Order of two Bloch levels at A in a hexagonal lattice with space group P622

A particle in the infinite continuum has H = −∇² + V, with

V = C₁ + 0.3 C₂
C₁ = cos z
C₂ = [cos(3x − 2y) − cos(3x − y) − cos(2x − 3y) + cos(2x + y) + cos(x − 3y) − cos(x + 2y)] sin z

The coordinates are the phases bᵢ·r of the cell's reciprocal basis, so ∇² = ∂x² + ∂x∂y + ∂y² + 1.5∂z², with energies in units of ħ²b₁²/2m. Reciprocal vectors G = (h, j, l) have integer entries, and |G|² = h² + hj + j² + 1.5l².

At Bloch vector k = (0, 0, 1/2), sector A is odd under (x, y, z) → (−x + y, y, −z) and (−x, −x + y, −z). Sector B is even under (−x, −x + y, −z) and (x − y, x, z). Bound their lowest levels, E_A and E_B, and Δ = E_B − E_A.

Bounds are rounded outwards (lower ones down, upper ones up). Percentages and bounds on Δ come from the printed numbers.

Term by term V ≥ −(1×1 + 0.3×6) = −2.8, and subdividing the cell proves V ≥ v = −1.54.

Sector A has symmetrized waves of kinetic energy 0.375, 1.375, 3.375, …, of which six are needed.

function | kinetic energy t | mean square
f₁ = sin(z/2) | 0.375 | 1/2
f₂ = sin(3z/2) | 3.375 | 1/2
f₃ = [cos(3x − 2y) − cos(3x − y) − cos(2x − 3y) + cos(2x + y) + cos(x − 3y) − cos(x + 2y)] cos(z/2) | 7.375 | 3/2
f₄ = sin(5z/2) | 9.375 | 1/2
f₅ = [cos(3x − 2y) − cos(3x − y) − cos(2x − 3y) + cos(2x + y) + cos(x − 3y) − cos(x + 2y)] cos(3z/2) | 10.375 | 3/2
f₆ = [cos(3x − 2y) − cos(3x − y) − cos(2x − 3y) + cos(2x + y) + cos(x − 3y) − cos(x + 2y)] cos(5z/2) | 16.375 | 3/2

C₁f₁ = −(1/2) f₁ + (1/2) f₂
C₂f₁ = (1/2) f₃ − (1/2) f₅
Vf₁ = −0.5 f₁ + 0.5 f₂ + 0.15 f₃ − 0.15 f₅
C₁f₂ = (1/2) f₁ + (1/2) f₄
C₂f₂ = (1/2) f₃ − (1/2) f₆
Vf₂ = 0.5 f₁ + 0.15 f₃ + 0.5 f₄ − 0.15 f₆

So f₁ has energy θ = 0.375 − 0.5 = −0.125, and squared couplings (after normalization) w₂ = 0.5² = 0.25, w₃ = 0.15²×3 = 0.0675 and w₅ = 0.15²×3 = 0.0675. Orthogonal to f₁ and f₂, H ≥ t + v ≥ 1.375 − 1.54 = −0.165. So E = −0.212 is a lower bound if the Schur complement of H − E on f₁ and f₂ is nonnegative. Each other function lowers that by at most the product of its couplings over t + v − E, which leaves 1/2 × [[a, b], [b, c]], with
a = 0.087 − 0.0675/6.047 − 0.0675/9.047 ≥ 0.0683
c = 3.587 − 0.0675/6.047 − 0.25/8.047 − 0.0675/15.047 ≥ 3.5402
|b| = |0.5 − 0.0675/6.047| ≤ 0.4889
As a > 0 and ac ≥ b², E_A ≥ −0.212. From above, f₁ + u f₂ has energy (−0.125 + u + 3.375 u²)/(1 + u²), and u = −0.14 gives E_A ≤ −0.195.

Sector B starts at t = 0.375, 1.375, 3.375, …, of which six are needed.

function | t | mean square
g₁ = cos(z/2) | 0.375 | 1/2
g₂ = cos(3z/2) | 3.375 | 1/2
g₃ = [cos(3x − 2y) − cos(3x − y) − cos(2x − 3y) + cos(2x + y) + cos(x − 3y) − cos(x + 2y)] sin(z/2) | 7.375 | 3/2
g₄ = cos(5z/2) | 9.375 | 1/2
g₅ = [cos(3x − 2y) − cos(3x − y) − cos(2x − 3y) + cos(2x + y) + cos(x − 3y) − cos(x + 2y)] sin(3z/2) | 10.375 | 3/2
g₆ = [cos(3x − 2y) − cos(3x − y) − cos(2x − 3y) + cos(2x + y) + cos(x − 3y) − cos(x + 2y)] sin(5z/2) | 16.375 | 3/2

C₁g₁ = (1/2) g₁ + (1/2) g₂
C₂g₁ = (1/2) g₃ + (1/2) g₅
Vg₁ = 0.5 g₁ + 0.5 g₂ + 0.15 g₃ + 0.15 g₅
C₁g₂ = (1/2) g₁ + (1/2) g₄
C₂g₂ = −(1/2) g₃ + (1/2) g₆
Vg₂ = 0.5 g₁ − 0.15 g₃ + 0.5 g₄ + 0.15 g₆

Here θ = 0.375 + 0.5 = 0.875, and w₂ = 0.5² = 0.25, w₃ = 0.15²×3 = 0.0675 and w₅ = 0.15²×3 = 0.0675. Keeping g₁ and g₂, with E = −0.17 below 1.375 − 1.54:
a = 1.045 − 0.0675/6.005 − 0.0675/9.005 ≥ 1.026
c = 3.545 − 0.0675/6.005 − 0.25/8.005 − 0.0675/15.005 ≥ 3.498
|b| = |0.5 + 0.0675/6.005| ≤ 0.512
As a > 0 and ac ≥ b², E_B ≥ −0.17. From above, g₁ + u g₂ has energy (0.875 + u + 3.375 u²)/(1 + u²), and u = −0.19 gives E_B ≤ 0.78.

So far 0.025 ≤ Δ ≤ 0.992, which already puts A lower. Now let P project on a sector's n functions of least kinetic energy, listed above or not. Ritz's upper bound ignores the rest. Schur's lower bound keeps the couplings to them, but lowers V to −1.54 among them. Aronszajn's lowers W = V + 1.54 ≥ 0 to WP(PWP)⁻¹PW, and also bounds the second level, which Temple's inequality needs.

sector | n | Ritz (upper) | Schur | Aronszajn | Temple | (upper − best lower)/splitting | time
A | 1 | −0.12 | −0.27 | −0.25 | no bound | 13% | 4 ms
A | 4 | −0.195 | −0.212 | −0.211 | −0.322 | 1.7% | 4 ms
A | 10 | −0.2011 | −0.2100 | −0.2097 | −0.2808 | 0.89% | 5 ms
A | 22 | −0.20852 | −0.20870 | −0.20869 | −0.21115 | 0.018% | 7 ms
A | 50 | −0.2086733 | −0.2086758 | −0.2086758 | −0.2087427 | 0.00026% | 13 ms
B | 1 | 0.88 | −0.17 | −0.17 | no bound | 109% | 4 ms
B | 4 | 0.779 | 0.750 | 0.751 | 0.590 | 2.9% | 4 ms
B | 10 | 0.7635 | 0.7553 | 0.7555 | 0.6985 | 0.83% | 5 ms
B | 22 | 0.75694 | 0.75662 | 0.75663 | 0.75250 | 0.032% | 7 ms
B | 50 | 0.7566622 | 0.7566571 | 0.7566571 | 0.7565252 | 0.00053% | 13 ms

Hence 0.9653304 ≤ Δ ≤ 0.9653380, and A is lower. Among all the levels at this k (uncertified), E_A is band 1 and E_B is band 2.

First-order perturbation theory gives Δ = 1. Second order gives −0.125 − 0.25/3 − 0.0675/7 − 0.0675/10 ≈ −0.225 for A, which is provably too low, by about 1.7% of |Δ|. For B it gives 0.875 − 0.25/3 − 0.0675/7 − 0.0675/10 ≈ 0.775, which is provably too high, by about 1.9% of |Δ|.

Against E_B ≈ 0.75666, at n = 10 the Ritz value, 0.76346, is 0.00680 too high and the Schur bound, 0.75530, is 0.00136 too low. The omitted part of the state has mean kinetic energy 10 and mean potential 0.01 (uncertified), where the bound assumes −1.54. Giving every omitted function the least of their kinetic energies, 9.375, makes the Schur bound 0.75414, which multiplies its error by 1.9. Using the floor −2.8 instead makes the Schur bound 0.75376, which multiplies its error by 2.1.